First hole band in a continuum model of twisted bilayer MoSe₂ at 4.5°, with a 40 meV bias

Take a moiré period of 4.2 nm and a mass of 0.6 mₑ, rounded so that a wave p = (h, j), in reciprocal vectors 60° apart, costs 189|p|² = 189(h² + hj + j²) meV. Summing over g = (1, 0), (−1, 1), (0, −1), and with illustrative couplings, one valley's holes see −30 Σ cos(g·r + 50°) + 20 in layer 1 and −30 Σ cos(g·r − 50°) − 20 in layer 2. Tunnelling out of layer 2 multiplies by −18 Σ exp(iq·r), over q = (−1/3, −1/3), (2/3, −1/3), (−1/3, 2/3). Bloch vector k has p = k + G + K in layer 1 and k + G − K in layer 2, with K = (1/3, 1/3). G is any reciprocal vector. With bands E₁(k) ≤ E₂(k) ≤ …, bound the first one's width W and the gap Δ = min E₂ − max E₁, and test whether the band is topological.

Bounds not marked as approximate are rounded outwards (lower ones down, upper ones up), scaled squared distances up and margins down. Percentages and bounds on W and Δ come from the printed numbers.

The potential is at least −77.9 and the tunnelling at most 54 in norm, so H ≥ 189|p|² − 131.9. Using that on the waves beyond a cutoff, in the Schur complement, gives a lower matrix to set against Ritz's. At Γ and ±K, combine each wave with its turns by 120°, which takes (1, 0) to (−1, 1), and by 240°, weighted by 1, ωᵐ and ω²ᵐ, with ω = exp(2πi/3). H conserves this rotation index m, and the waves with |p|² ≤ 1/3 give these small matrices:

k | m | layer: diagonal entry | size of coupling | lowest level ≤ | with more waves
Γ | 0 | 1: 63 + 20 − 30 cos 50° ≈ 63.72; 2: 63 − 20 − 30 cos 50° ≈ 23.72 | 36 | 2.6 | [−4.0, −3.9]
Γ | 1 | 1: 63 + 20 − 30 cos 170° ≈ 112.54; 2: 63 − 20 − 30 cos 170° ≈ 72.54 | 18 | 65.7 | [54.2, 54.3]
Γ | 2 | 1: 63 + 20 − 30 cos 290° ≈ 72.74; 2: 63 − 20 − 30 cos 290° ≈ 32.74 | 18 | 25.9 | [23.8, 23.9]
K | 0 | 1: 63 + 20 − 30 cos 50° ≈ 63.72; 2: −20 | 18√3 | −30.3 | [−38.3, −38.2]
K | 1 | 1: 63 + 20 − 30 cos 290° ≈ 72.74 | – | 72.8 | [64.9, 65.0]
K | 2 | 1: 63 + 20 − 30 cos 170° ≈ 112.54 | – | 112.6 | [92.9, 93.0]
−K | 0 | 1: 20; 2: 63 − 20 − 30 cos 50° ≈ 23.72 | 18√3 | −9.3 | [−18.2, −18.1]
−K | 1 | 2: 63 − 20 − 30 cos 290° ≈ 32.74 | – | 32.8 | [27.6, 27.7]
−K | 2 | 2: 63 − 20 − 30 cos 170° ≈ 72.54 | – | 72.6 | [60.3, 60.4]

In the whole zone |k| ≤ 1/√3, and one lower matrix serves for all levels below 66 if the omitted waves lie higher:

waves | omitted waves at least | upper − lower for E₁ and E₂ at the corners
24 | 189(√(13/3) − 1/√3)² − 131.9 ≈ 296 | up to about 0.78
42 | 189(√(19/3) − 1/√3)² − 131.9 ≈ 579 | up to about 0.0096

The rotations and a mirror with complex conjugation leave 1/6 of the zone, a triangle with corners Γ = (0, 0), K′ = (2/3, −1/3) and K = (1/3, 1/3) (K′ is equivalent to −K). Cut it into cells, and let μ ≤ E₁ be the lower matrix's least eigenvalue. For any point c, μ − 189|k − c|² is concave in k, so its least value at the corners bounds the whole cell. With rounded entries, four triangles give E₁ ≥ −41.8:

corners | μ there | c | 189 × squared distance to c | least difference
Γ, (1/3, −1/6), (1/6, 1/6) | −4.0, −15.4, −25.9 | (0.19, 0.11) | 13.1, 10.9, 0.5 | −26.4
(1/6, 1/6), (1/3, −1/6), K | −25.9, −15.4, −38.3 | (0.33, 0.2) | 6.3, 25.2, 3.5 | −41.8
(1/3, −1/6), (1/2, 0), K | −15.4, −27.6, −38.3 | (0.33, 0.2) | 25.2, 6.6, 3.5 | −41.8
(1/3, −1/6), K′, (1/2, 0) | −15.4, −18.2, −27.6 | (0.53, −0.07) | 12.7, 9.9, 0.7 | −28.3

From above, freeze each cell's lowest state at its centre. Its energy is convex in k, so the corners prove E₁ ≤ 3.4:

corners | frozen state's energy there
Γ, (1/6, −1/12), (1/6, 1/6) | 3.4, −4.9, −18.8
(1/6, −1/12), (1/3, −1/6), (1/6, 1/6) | −5.5, −10.0, −18.1
(1/6, 1/6), (1/3, −1/6), K | −25.2, −0.2, −34.5
(1/3, −1/6), K′, K | −7.3, 0.4, −21.8

E₂ is bounded from below like E₁, after adding to the lower matrix a large multiple of the projector on the centre's lowest state, which has rank one. Conversely, E₁ ≤ −38.206 at K, E₁ ≥ −3.921 at Γ and E₂ ≤ 23.174 at about (0.568, −0.135), found by the bisection below, so Δ ≤ 27.095 and W ≥ 34.285. The slack is the distance to that, as a share of it. Now bisect the worst cell repeatedly, each half keeping its parent's bound if that is better. Here the corner values and distances aren't rounded.

triangles, at most | min E₁ ≥ | max E₁ ≤ | min E₂ ≥ | W ≤ | slack | time
4 | −41.4 | 3.4 | 12.3 | 44.8 | 31% | 0.1 s
16 | −38.22 | −3.77 | 19.20 | 34.45 | 0.48% | 0.4 s
64 | −38.217 | −3.919 | 23.026 | 34.298 | 0.038% | 1.2 s
256 | −38.217 | −3.919 | 23.169 | 34.298 | 0.038% | 3.2 s

So 34.285 ≤ W ≤ 34.298 and 27.088 ≤ Δ ≤ 27.095 meV. The band is isolated, with Δ/W ≥ 0.78, and has m = 0, 0 and 0 at Γ, K and −K. Up to sign, their sum is the Chern number modulo 3, so that is a multiple of 3, perhaps zero.

As the tunnelling varies from its 18 meV, these are the lowest state's m and the least margin by which it lies below the next:

tunnelling | Γ | K | −K
2 | 0, by 10 | 0, by 87 | 0, by 10
5 | 0, by 12 | 0, by 88 | 0, by 19
12 | 0, by 20 | 0, by 94 | 0, by 35
30 | 0, by 42 | 0, by 110 | 0, by 64